A sum of squares for eight Majorana fermions with eight couplings

The γᵢ are Hermitian, with γᵢγⱼ + γⱼγᵢ = 2δᵢⱼ, and act on 16 states, of both fermion parities. A string is a Hermitian product such as iγ₁γ₂, and squares to 1. Enclose the lowest eigenvalue E₀ of
  (a) H = iγ₂γ₅ + iγ₂γ₆ + iγ₃γ₇ + iγ₅γ₈ + γ₁γ₃γ₄γ₅ − γ₂γ₃γ₆γ₇ − γ₂γ₄γ₆γ₈ + γ₄γ₅γ₆γ₈
  (b) H = iγ₂γ₅ + 2iγ₂γ₆ − 2iγ₃γ₇ − 3iγ₅γ₈ + 2γ₁γ₃γ₄γ₅ + 2γ₂γ₃γ₆γ₇ + 2γ₂γ₄γ₆γ₈ − γ₄γ₅γ₆γ₈

Bounds are rounded outwards (lower ones down, upper ones up). Unless stated otherwise, percentages come from the rounded numbers as printed.

(a) Giving each term its own lowest eigenvalue, E₀ ≥ −8. The aim is to write the energy as a constant plus squares A†A, whose means cannot be negative. Take
  A₁ = 5 + iγ₂γ₅ + γ₁γ₃γ₄γ₅ − 4γ₂γ₃γ₆γ₇ + 2γ₄γ₅γ₆γ₈
    A₁² = 47 + 10iγ₂γ₅ + 10γ₁γ₃γ₄γ₅ − 40γ₂γ₃γ₆γ₇ + 20γ₄γ₅γ₆γ₈ − 4γ₁γ₃γ₆γ₈
  A₂ = 10 + 10iγ₃γ₇ + 3γ₁γ₃γ₄γ₅ + γ₁γ₃γ₆γ₈
    A₂² = 210 + 200iγ₃γ₇ + 60γ₁γ₃γ₄γ₅ + 20γ₁γ₃γ₆γ₈ − 6γ₄γ₅γ₆γ₈
  A₃ = 2 − 3γ₂γ₄γ₆γ₈ − 2iγ₂γ₄γ₅γ₆ + iγ₄γ₅γ₆γ₈ + γ₁γ₂γ₃γ₅γ₆γ₈
    A₃†A₃ = 19 − 12γ₂γ₄γ₆γ₈ + 12iγ₅γ₈ + 6iγ₂γ₅ + 6γ₁γ₃γ₄γ₅
  A₄ = γ₅ + 4γ₆ − 4iγ₂ + 2γ₄γ₅γ₈ − γ₄γ₆γ₈
    A₄†A₄ = 38 + 8iγ₂γ₅ + 18γ₄γ₅γ₆γ₈ + 32iγ₂γ₆
Let W = 6A₁² + A₂² + 20A₃†A₃ + 7A₄†A₄, and compare it with the energy term by term:
operator | coefficient in W | in 240H
iγ₂γ₅ | 6·10 + 20·6 + 7·8 = 236 | 240
iγ₂γ₆ | 7·32 = 224 | 240
iγ₃γ₇ | 200 | 240
iγ₅γ₈ | 20·12 = 240 | 240
γ₁γ₃γ₄γ₅ | 6·10 + 60 + 20·6 = 240 | 240
γ₂γ₃γ₆γ₇ | 6·(−40) = −240 | −240
γ₂γ₄γ₆γ₈ | 20·(−12) = −240 | −240
γ₄γ₅γ₆γ₈ | 6·20 − 6 + 7·18 = 240 | 240
γ₁γ₃γ₆γ₈ | 6·(−4) + 20 = −4 | 0
1 | 6·47 + 210 + 20·19 + 7·38 = 1138 | 0
So 240H = W − 1138 + 4iγ₂γ₅ + 16iγ₂γ₆ + 40iγ₃γ₇ + 4γ₁γ₃γ₆γ₈. As ⟨W⟩ ≥ 0 and no string's mean exceeds 1 in size, E₀ ≥ (−1138 − 4 − 16 − 40 − 4)/240 = −601/120 ≥ −5.0084.

For an upper bound, start from the uniform mixture with iγ₂γ₆ = iγ₃γ₇ = iγ₅γ₈ = −1. With c = cos θ and s = sin θ, U = exp(iθG/2) has U†PU = cP + i·sPG if P anticommutes with G. Apply U in turn for
  G = γ₂γ₄γ₅γ₆, c₁ = 21/29, s₁ = −20/29
  G = γ₂γ₄γ₅γ₈, c₂ = 12/13, s₂ = −5/13
  G = γ₁γ₄γ₅γ₇, c₃ = 24/25, s₃ = 7/25
  G = iγ₅γ₆, c₄ = 24/25, s₄ = −7/25
Only products of the fixed strings have nonzero means in the starting state, so ⟨iγ₂γ₅⟩ = c₂s₄ = −84/325, ⟨iγ₂γ₆⟩ = −c₂c₄ = −288/325, ⟨iγ₃γ₇⟩ = −c₃ = −24/25, ⟨iγ₅γ₈⟩ = −c₁c₃c₄ = −12096/18125, ⟨γ₁γ₃γ₄γ₅⟩ = −s₃c₄ = −168/625, ⟨γ₂γ₃γ₆γ₇⟩ = c₂c₃c₄ = 6912/8125, ⟨γ₂γ₄γ₆γ₈⟩ = −s₁c₂c₃c₄ = 27648/47125, ⟨γ₄γ₅γ₆γ₈⟩ = s₂ = −5/13. This gives ⟨H⟩ = −84/325 − 288/325 − 24/25 − 12096/18125 − 168/625 − 6912/8125 − 27648/47125 − 5/13 ≤ −4.8627.

Hence −5.0084 ≤ E₀ ≤ −4.8627, a gap of 3.0% of the trial energy's depth below the spectrum's mean (at 0). Numerically (uncertified) E₀ ≈ −4.8892, so the lower bound has 82% of the slack. Of the unrounded lower bound's slack in the ground state, in shares rounded to add up, the squares in turn hold 13%, 3%, 27%, 22%, and the leftover terms 35%.

(b) Term by term, E₀ ≥ −15. Take
  A₁ = 4γ₄γ₅γ₆γ₈ + 2γ₂γ₅ − 3iγ₄γ₆ + iγ₂γ₄γ₆γ₈ − γ₁γ₃γ₆γ₈
    A₁†A₁ = 31 + 16γ₂γ₄γ₆γ₈ − 24iγ₅γ₈ + 8iγ₂γ₅ + 8γ₁γ₃γ₄γ₅
  A₂ = 3 − 3iγ₃γ₇ + γ₁γ₃γ₄γ₅
    A₂² = 19 − 18iγ₃γ₇ + 6γ₁γ₃γ₄γ₅
  A₃ = 4γ₂γ₄γ₆γ₈ + γ₂γ₅ + 2iγ₄γ₈ + 2γ₃γ₄γ₇γ₈
    A₃†A₃ = 25 − 8γ₄γ₅γ₆γ₈ + 16iγ₂γ₆ + 16γ₂γ₃γ₆γ₇ + 8iγ₃γ₇
Let W = 3A₁†A₁ + 4A₂² + 3A₃†A₃:
operator | in W | in 24H
iγ₂γ₅ | 3·8 = 24 | 24
iγ₂γ₆ | 3·16 = 48 | 48
iγ₃γ₇ | 4·(−18) + 3·8 = −48 | −48
iγ₅γ₈ | 3·(−24) = −72 | −72
γ₁γ₃γ₄γ₅ | 3·8 + 4·6 = 48 | 48
γ₂γ₃γ₆γ₇ | 3·16 = 48 | 48
γ₂γ₄γ₆γ₈ | 3·16 = 48 | 48
γ₄γ₅γ₆γ₈ | 3·(−8) = −24 | −24
1 | 3·31 + 4·19 + 3·25 = 244 | 0
So 24H = W − 244. As ⟨W⟩ ≥ 0, E₀ ≥ −61/6 ≥ −10.1667.

For an upper bound, start from the uniform mixture with iγ₂γ₆ = −1, iγ₃γ₇ = iγ₅γ₈ = 1. Apply U in turn for
  G = γ₂γ₄γ₅γ₆, c₁ = 4/5, s₁ = −3/5
  G = iγ₁γ₂γ₄γ₅γ₆γ₇, c₂ = 24/25, s₂ = 7/25
  G = γ₂γ₄γ₅γ₈, c₃ = 40/41, s₃ = 9/41
Then ⟨iγ₂γ₅⟩ = 0, ⟨iγ₂γ₆⟩ = −c₃ = −40/41, ⟨iγ₃γ₇⟩ = c₂ = 24/25, ⟨iγ₅γ₈⟩ = c₁c₂ = 96/125, ⟨γ₁γ₃γ₄γ₅⟩ = −s₂ = −7/25, ⟨γ₂γ₃γ₆γ₇⟩ = −c₂c₃ = −192/205, ⟨γ₂γ₄γ₆γ₈⟩ = s₁c₂c₃ = −576/1025, ⟨γ₄γ₅γ₆γ₈⟩ = s₃ = 9/41. This gives ⟨H⟩ = 2·(−40/41) − 2·(24/25) − 3·(96/125) + 2·(−7/25) + 2·(−192/205) + 2·(−576/1025) − 9/41 ≤ −9.9518.

Hence −10.1667 ≤ E₀ ≤ −9.9518, a gap of 2.2% of the trial energy's depth below the spectrum's mean (at 0). Numerically E₀ ≈ −10.0361, so the lower bound has 61% of the slack. The squares hold 36%, 10%, 54%.